The hyperfine ground state of a manganese ion with 41 nuclei

A spin 3/2, S₁, has H = Σ A S₁·I (model values, MHz) with 1 × ⁵⁵Mn (I = 5/2, A = 60), 12 × ¹⁴N (I = 1, A = 40), 6 × ¹H (I = 1/2, A = 24), 12 × ¹H (I = 1/2, A = 12), 6 × ¹H (I = 1/2, A = 3) and 4 × ¹⁹F (I = 1/2, A = 2). Bound the lowest energy E₀.

Bounds are rounded outwards (lower ones down, upper ones up), term by term in the sums for δ. Errors come from the printed bounds.

E₀ is at least the sum of the minima of H's parts, and for spins a ≤ b a dot product lies between −a(b+1) and ab. Nucleus by nucleus, E₀ ≥ −60×(3/2)×(5/2 + 1) − 12×40×1×(3/2 + 1) − 6×24×(1/2)×(3/2 + 1) − 12×12×(1/2)×(3/2 + 1) − 6×3×(1/2)×(3/2 + 1) − 4×2×(1/2)×(3/2 + 1) = −1907.5.

Call the groups' total spins S₂ to S₇. A star of bonds has no sign problem, so by Perron–Frobenius the ground state has each at its largest size, K = 5/2 for S₂, 12×1 = 12 for S₃, 6×1/2 = 3 for S₄, 12×1/2 = 6 for S₅, 6×1/2 = 3 for S₆ and 4×1/2 = 2 for S₇. Lieb–Mattis gives its total spin, S = |5/2 + 12 + 3 + 6 + 3 + 2 − 3/2| = 27. The collinear state gives E₀ ≤ −(3/2)×(60×5/2 + 40×12 + 24×3 + 12×6 + 3×3 + 2×2) = −1180.5, and group by group E₀ ≥ −60×(3/2)×(5/2 + 1) − 40×(3/2)×(12 + 1) − 24×(3/2)×(3 + 1) − 12×(3/2)×(6 + 1) − 3×(3/2)×(3 + 1) − 2×(3/2)×(2 + 1) = −1392.

Slice the couplings into nested layers, each with one coupling to a sum of spins S(…):
  20 S₁·S₂ ≥ −20×(3/2)×(5/2 + 1) = −105
  16 S₁·S(2,3) ≥ −16×(3/2)×(29/2 + 1) = −372
  12 S₁·S(2,3,4) ≥ −12×(3/2)×(35/2 + 1) = −333
  9 S₁·S(2,3,4,5) ≥ −9×(3/2)×(47/2 + 1) = −330.75
  S₁·S(2…6) ≥ −1×(3/2)×(53/2 + 1) = −41.25
  2 S₁·S(2…7) ≥ −2×(3/2)×(57/2 + 1) = −88.5
So E₀ ≥ −1270.5.

Split S₁ into 3 spins 1/2, and minimize each alone. For spin 1/2 and A > 0 the ground state has every group up and the central spin down, mixed with single flip-flops. Its energy is −ΣAK/2 − δ, where the secular equation reads δ = Σ A²K/(2ΣAK + 2δ − A). Here 2ΣAK = 1574 and A²K = 60²×5/2 = 9000, 40²×12 = 19200, 24²×3 = 1728, 12²×6 = 864, 3²×3 = 27, 2²×2 = 8. The right side falls with δ, so upper and lower bounds alternate, starting from half the largest A:
  δ ≤ 30 gives δ ≥ 9000/1574 + 19200/1594 + 1728/1610 + 864/1622 + 27/1631 + 8/1632 ≥ 5.71 + 12.04 + 1.07 + 0.53 + 0.01 + 0.004 = 19.364
  δ ≥ 19.364 gives δ ≤ 9000/1552.728 + 19200/1572.728 + 1728/1588.728 + 864/1600.728 + 27/1609.728 + 8/1610.728 ≤ 5.8 + 12.21 + 1.09 + 0.54 + 0.02 + 0.005 = 19.665
  δ ≤ 19.665 gives δ ≥ 9000/1553.33 + 19200/1573.33 + 1728/1589.33 + 864/1601.33 + 27/1610.33 + 8/1611.33 ≥ 5.794 + 12.203 + 1.087 + 0.539 + 0.016 + 0.004 = 19.643
  δ ≥ 19.643 gives δ ≤ 9000/1553.286 + 19200/1573.286 + 1728/1589.286 + 864/1601.286 + 27/1610.286 + 8/1611.286 ≤ 5.795 + 12.204 + 1.088 + 0.54 + 0.017 + 0.005 = 19.649
So E₀ ≥ −3×(1574/4 + 19.649) = −1239.447.

From above, couple spins of sizes a and b to c (a ⊗ b → c), step by step. In a coupled state Sᵢ acts as gᵢS(X) (projection theorem), with g = 1 at first. Joining X to Y adds the energy G times the product S(X)·S(Y), where G = Σ A gᵢgⱼ over the bonds between them:
  Align S(2,3,4) to 35/2: g = 1/7 for spin 5/2, 6/35 for spin 3 and 24/35 for spin 12.
  Align S(5,6,7) to 11: g = 2/11 for spin 2, 3/11 for spin 3 and 6/11 for spin 6.
  S₁ with S(2,3,4), 3/2 ⊗ 35/2 → 16: product (272 − 3.75 − 323.75)/2 = −27.75, G = 60×(1/7) + 40×(24/35) + 24×(6/35) = 1404/35, energy −38961/35; g scales by (3.75 − 27.75)/272 = −3/34 and 37/34.
  S(1,2,3,4) with S(5,6,7), 16 ⊗ 11 → 27: product (756 − 272 − 132)/2 = 176, G = 12×(−3/34)×(6/11) + 3×(−3/34)×(3/11) + 2×(−3/34)×(2/11) = −15/22, energy −120.
So E₀ ≤ −38961/35 − 120 = −43161/35, with S = 27.

Diagonalizing 84 states certifies −1239.06 ≤ E₀ ≤ −1239.05 MHz. Measured from the upper end, and relative to the 58.55 that it gains below the collinear state, the errors are 1142% for nuclei, 261% for groups, 54% for layers, 0.68% for δ and 10% for the coupled state. At total Sᶻ = 27, ⟨Sᶻ⟩ ≈ −1.424 for S₁, 2.478 for S₂, 11.952 for S₃, 2.996 for S₄, 5.998 for S₅, 3.000 for S₆ and 2.000 for S₇.